Local energies for Rydberg atoms with blockade on a wheel with eight spokes

The bonds ⟨ij⟩ are 1–2, 1–8, 1–9, 2–3, 2–9, 3–4, 3–9, 4–5, 4–9, 5–6, 5–9, 6–7, 6–9, 7–8, 7–9, 8–9. Each atom is 0 or 1 (excited, at energy δ), and bonded atoms are never both excited. Each allowed flip has amplitude −g. Enclose the lowest eigenvalue E₀ for
  (a) g = 1 on site 9 and 2 elsewhere; δ = 0
  (b) g = 2; δ = −1
  (c) g = 3 on site 9 and 1 elsewhere; δ = 1

Bounds are rounded outwards (lower ones down, upper ones up). Percentages come from the rounded numbers as printed.

(a) No off-diagonal element is positive, so by Perron–Frobenius some ground state is nonnegative and has every symmetry. Up to the site permutations (1 2 3 4 5 6 7 8) and (1 3)(4 8)(5 7), the amplitudes (with their weights) are ψ₁ on 000000000 (1), ψ₂ on 100000000 (8), ψ₃ on 000000001 (1), ψ₄ on 101000000 (8), ψ₅ on 100100000 (8), ψ₆ on 100010000 (4), ψ₇ on 101010000 (8), ψ₈ on 101001000 (8), ψ₉ on 101010100 (2). The weight w counts the configurations that share an amplitude. H is symmetric for the squared norm Σ wψ², and ⟨H⟩ = Σ wψ(Hψ)/Σ wψ². On the amplitudes, H acts as
  (Hψ)₁ = −16ψ₂ − ψ₃
  (Hψ)₂ = −2ψ₁ − 4ψ₄ − 4ψ₅ − 2ψ₆
  (Hψ)₃ = −ψ₁
  (Hψ)₄ = −4ψ₂ − 4ψ₇ − 2ψ₈
  (Hψ)₅ = −4ψ₂ − 4ψ₈
  (Hψ)₆ = −4ψ₂ − 4ψ₇
  (Hψ)₇ = −4ψ₄ − 2ψ₆ − 2ψ₉
  (Hψ)₈ = −2ψ₄ − 4ψ₅
  (Hψ)₉ = −8ψ₇
The row sums are −17, −12, −1, −10, −8, −8, −8, −6, −8, so E₀ ≥ −17 (Gershgorin).

For any positive ψ, the lowest level is a weighted average of the entry-by-entry ratios Hψ/ψ, as the overlap of ψ with that nonnegative ground state shows. So the least ratio is a lower bound (Barta), while ⟨H⟩ is an upper bound. ψ = (6, 4, 1, 3, 3, 3, 3, 2, 3) gives Hψ = (−65, −42, −6, −32, −24, −28, −24, −18, −24), with ratios of about −10.83, −10.5, −6, −10.67, −8, −9.33, −8, −9, −8. The least gives E₀ ≥ −65/6 ≥ −10.8334, and ⟨H⟩ = (−390 − 1344 − 6 − 768 − 576 − 336 − 576 − 288 − 144)/(36 + 128 + 1 + 72 + 72 + 36 + 72 + 32 + 18) = −4428/467 ≤ −9.4817.

ψ = (12, 7, 2, 5, 4, 5, 4, 3, 4) gives Hψ = (−114, −70, −12, −50, −40, −44, −38, −26, −32), with ratios of about −9.5, −10, −6, −10, −10, −8.8, −9.5, −8.67, −8. The least gives E₀ ≥ −10, and ⟨H⟩ = (−1368 − 3920 − 24 − 2000 − 1280 − 880 − 1216 − 624 − 256)/(144 + 392 + 4 + 200 + 128 + 100 + 128 + 72 + 32) = −9.64.

Hence −10 ≤ E₀ ≤ −9.64, a gap of 3.7% of the trial energy's depth below the best unsymmetrized configuration (at 0). Numerically (uncertified) E₀ ≈ −9.6747, so the lower bound has 90% of the slack.

(b) Now
  (Hψ)₁ = −16ψ₂ − 2ψ₃
  (Hψ)₂ = −2ψ₁ − ψ₂ − 4ψ₄ − 4ψ₅ − 2ψ₆
  (Hψ)₃ = −2ψ₁ − ψ₃
  (Hψ)₄ = −4ψ₂ − 2ψ₄ − 4ψ₇ − 2ψ₈
  (Hψ)₅ = −4ψ₂ − 2ψ₅ − 4ψ₈
  (Hψ)₆ = −4ψ₂ − 2ψ₆ − 4ψ₇
  (Hψ)₇ = −4ψ₄ − 2ψ₆ − 3ψ₇ − 2ψ₉
  (Hψ)₈ = −2ψ₄ − 4ψ₅ − 3ψ₈
  (Hψ)₉ = −8ψ₇ − 4ψ₉
The row sums are −18, −13, −3, −12, −10, −10, −11, −9, −12, so E₀ ≥ −18.

ψ = (4, 3, 1, 3, 2, 3, 3, 2, 3) gives Hψ = (−50, −37, −9, −34, −24, −30, −33, −20, −36), with ratios of about −12.5, −12.33, −9, −11.33, −12, −10, −11, −10, −12. The least gives E₀ ≥ −25/2 = −12.5, and ⟨H⟩ = (−200 − 888 − 9 − 816 − 384 − 360 − 792 − 320 − 216)/(16 + 72 + 1 + 72 + 32 + 36 + 72 + 32 + 18) = −3985/351 ≤ −11.3532.

ψ = (20, 14, 4, 12, 9, 11, 11, 7, 12) gives Hψ = (−232, −160, −44, −138, −102, −122, −127, −81, −136), with ratios of about −11.6, −11.43, −11, −11.5, −11.33, −11.09, −11.55, −11.57, −11.33. The least gives E₀ ≥ −58/5 = −11.6, and ⟨H⟩ = (−4640 − 17920 − 176 − 13248 − 7344 − 5368 − 11176 − 4536 − 3264)/(400 + 1568 + 16 + 1152 + 648 + 484 + 968 + 392 + 288) ≤ −11.4388.

Hence −11.6 ≤ E₀ ≤ −11.4388, a gap of 2.2% of the trial energy's depth below the best unsymmetrized configuration (at −4). Numerically E₀ ≈ −11.4405, so the lower bound has 99% of the slack.

(c) Now
  (Hψ)₁ = −8ψ₂ − 3ψ₃
  (Hψ)₂ = −ψ₁ + ψ₂ − 2ψ₄ − 2ψ₅ − ψ₆
  (Hψ)₃ = −3ψ₁ + ψ₃
  (Hψ)₄ = −2ψ₂ + 2ψ₄ − 2ψ₇ − ψ₈
  (Hψ)₅ = −2ψ₂ + 2ψ₅ − 2ψ₈
  (Hψ)₆ = −2ψ₂ + 2ψ₆ − 2ψ₇
  (Hψ)₇ = −2ψ₄ − ψ₆ + 3ψ₇ − ψ₉
  (Hψ)₈ = −ψ₄ − 2ψ₅ + 3ψ₈
  (Hψ)₉ = −4ψ₇ + 4ψ₉
The row sums are −11, −5, −2, −3, −2, −2, −1, 0, 0, so E₀ ≥ −11.

ψ = (5, 2, 3, 1, 1, 1, 1, 1, 1) gives Hψ = (−25, −8, −12, −5, −4, −4, −1, 0, 0), with ratios −5, −4, −4, −5, −4, −4, −1, 0, 0. The least gives E₀ ≥ −5, and ⟨H⟩ = (−125 − 128 − 36 − 40 − 32 − 16 − 8)/(25 + 32 + 9 + 8 + 8 + 4 + 8 + 8 + 2) = −385/104 ≤ −3.7019.

ψ = (20, 7, 11, 4, 3, 3, 2, 2, 1) gives Hψ = (−89, −30, −49, −12, −12, −12, −6, −4, −4), with ratios of about −4.45, −4.29, −4.45, −3, −4, −4, −3, −2, −4. The least gives E₀ ≥ −49/11 ≥ −4.4546, and ⟨H⟩ = (−1780 − 1680 − 539 − 384 − 288 − 144 − 96 − 64 − 8)/(400 + 392 + 121 + 128 + 72 + 36 + 32 + 32 + 2) = −1661/405 ≤ −4.1012.

Hence −4.4546 ≤ E₀ ≤ −4.1012, a gap of 8.6% of the trial energy's depth below the best unsymmetrized configuration (at 0). Numerically E₀ ≈ −4.1936, so the lower bound has 74% of the slack.